The Neumann gap of a polyomino of 26 squares

· · · A · B · ·
· · · C D E · ·
· · F G H · · ·
· · I J K · · ·
L M N O P Q R S
T · U V · W X ·
· · Y · · · Z ·

With ∂ψ/∂n = 0 on the boundary of these 26 unit squares, the continuum −∇² has λ₁ = 0. Bound λ₂. Refine the bounds with high-order elements.

Bounds are rounded outwards (lower ones down, upper ones up). Widths come from the printed bounds.

Let m be the mean of ψ on a square. Over adjacent pairs, Σ(m − m′)² ≤ ∫|∇ψ|², and the variance within the squares is at most ∫|∇ψ|²/π². Adding the variances between and within them gives 1/λ₂ ≤ 1/a + 1/π², where a is the gap of the squares' graph Laplacian.

Dropping DH, FI, HK, NO, OP, UV and WX leaves a tree. Join every pair of squares by its path. By Cauchy–Schwarz, 26/a is at most the largest total length of the paths through one link.

link | smaller side | sizes | each side's summed distances to it | total length
JK | KPQRSWXZ | 8, 18 | 22, 47 | 8×18 + 18×22 + 8×47 = 916
KP | PQRSWXZ | 7, 19 | 15, 65 | 7×19 + 19×15 + 7×65 = 873
GJ | ABCDEFGH | 8, 18 | 14, 55 | 8×18 + 18×14 + 8×55 = 836
PQ | QRSWXZ | 6, 20 | 9, 84 | 6×20 + 20×9 + 6×84 = 804
IJ | ILMNTUY | 7, 19 | 15, 55 | 7×19 + 19×15 + 7×55 = 803
IN | LMNTUY | 6, 20 | 9, 74 | 6×20 + 20×9 + 6×74 = 744
CG | ABCDE | 5, 21 | 7, 75 | 5×21 + 21×7 + 5×75 = 627
QR | RSXZ | 4, 22 | 4, 105 | 4×22 + 22×4 + 4×105 = 596
CD | BDE | 3, 23 | 3, 97 | 3×23 + 23×3 + 3×97 = 429
MN | LMT | 3, 23 | 3, 97 | 3×23 + 23×3 + 3×97 = 429
RX | XZ | 2, 24 | 1, 128 | 2×24 + 24×1 + 2×128 = 328
DE | BE | 2, 24 | 1, 120 | 2×24 + 24×1 + 2×120 = 312
LM | LT | 2, 24 | 1, 120 | 2×24 + 24×1 + 2×120 = 312
NU | UY | 2, 24 | 1, 100 | 2×24 + 24×1 + 2×100 = 272
JO | OV | 2, 24 | 1, 74 | 2×24 + 24×1 + 2×74 = 220
XZ | Z | 1, 25 | 0, 152 | 25 + 152 = 177
BE | B | 1, 25 | 0, 144 | 25 + 144 = 169
LT | T | 1, 25 | 0, 144 | 25 + 144 = 169
RS | S | 1, 25 | 0, 130 | 25 + 130 = 155
UY | Y | 1, 25 | 0, 124 | 25 + 124 = 149
QW | W | 1, 25 | 0, 112 | 25 + 112 = 137
AC | A | 1, 25 | 0, 102 | 25 + 102 = 127
OV | V | 1, 25 | 0, 98 | 25 + 98 = 123
FG | F | 1, 25 | 0, 86 | 25 + 86 = 111
GH | H | 1, 25 | 0, 86 | 25 + 86 = 111

So a ≥ 13/458 and λ₂ ≥ 0.0283. The full Laplacian has the diagonal (1, 1, 3, 3, 2, 2, 4, 3, 3, 4, 3, 2, 2, 4, 4, 3, 3, 3, 1, 1, 3, 2, 2, 3, 1, 1). With 0.0922 taken off it, the pivots are 0.908, 0.908, 1.81, 2.35, 0.381, 1.91, 2.55, 1.13, 2.19, 2.36, 0.789, 1.91, 1.38, 2.16, 1.38, −3.10, 3.23, 2.60, 0.523, 0.183, 2.89, 1.87, 1.46, 1.14, 0.509, 0.00058. Only P's is negative, so a > 0.0922 and λ₂ ≥ 0.0913. From above, try a bilinear ψ with these corner values:

  ·   ·   ·  −9  −9 −10 −10   ·   ·
  ·   ·   ·  −9  −9  −9 −10   ·   ·
  ·   ·  −6  −7  −7  −8 −10   ·   ·
  ·   ·  −6  −5  −4  −3   ·   ·   ·
−11 −10  −7  −5   0   6  18  23  24
−11 −11  −7  −4  −1  13  19  22  24
−12 −12  −5  −5  −4  19  21  23   ·
  ·   ·  −5  −5   ·   ·  24  23   ·

Summed from A to Z, ∫|∇ψ|² = (0 + 4 + 24 + 16 + 16 + 10 + 40 + 100 + 16 + 94 + 352 + 4 + 76 + 40 + 100 + 718 + 618 + 100 + 16 + 6 + 24 + 52 + 208 + 52 + 0 + 24)/6 = 1355/3, ∫ψ² = (2916 + 3424 + 2316 + 2458 + 3088 + 1300 + 1210 + 1138 + 1198 + 484 + 172 + 4162 + 2794 + 1210 + 274 + 1072 + 7356 + 15178 + 19468 + 4764 + 1002 + 466 + 11764 + 16282 + 900 + 18642)/36 = 62519/18 and ∫ψ = 1/4. Without its mean, ψ gives λ₂ ≤ 0.131. On triangles of diameter h, Crouzeix–Raviart elements with Liu's correction, and conforming linear ones, give these lower and upper bounds:

h | edges | lower | upper | width/upper | time
1 | 176 | 0.101 | 0.132 | 23% | 20 ms
1/2 | 664 | 0.109 | 0.122 | 11% | 40 ms
1/4 | 2576 | 0.1125 | 0.1174 | 4.2% | 90 ms
1/8 | 10144 | 0.1139 | 0.1159 | 1.7% | 0.8 s (also bounding λ₃ to λ₆)

The finest mesh also proves λ₃ ≥ ρ = 0.164. For a normalized trial state u of energy Λ < ρ and a field σ with div σ = −Λu and σ·n = 0 on the walls, let η² = ∫|σ − ∇u|². Lehmann–Goerisch gives 1/λ₂ ≤ 1/Λ + ρη²/(Λ²(ρ − Λ)).

degree | triangles | η² | lower | upper Λ | width/upper | time
2 | 104 | 0.0038 | 0.105 | 0.118 | 11% | 40 ms
3 | 416, graded | 4.8×10⁻⁵ | 0.11479 | 0.11496 | 0.15% | 0.1 s
4 | 728, graded | 1.33×10⁻⁶ | 0.1149168 | 0.1149213 | 0.0039% | 0.3 s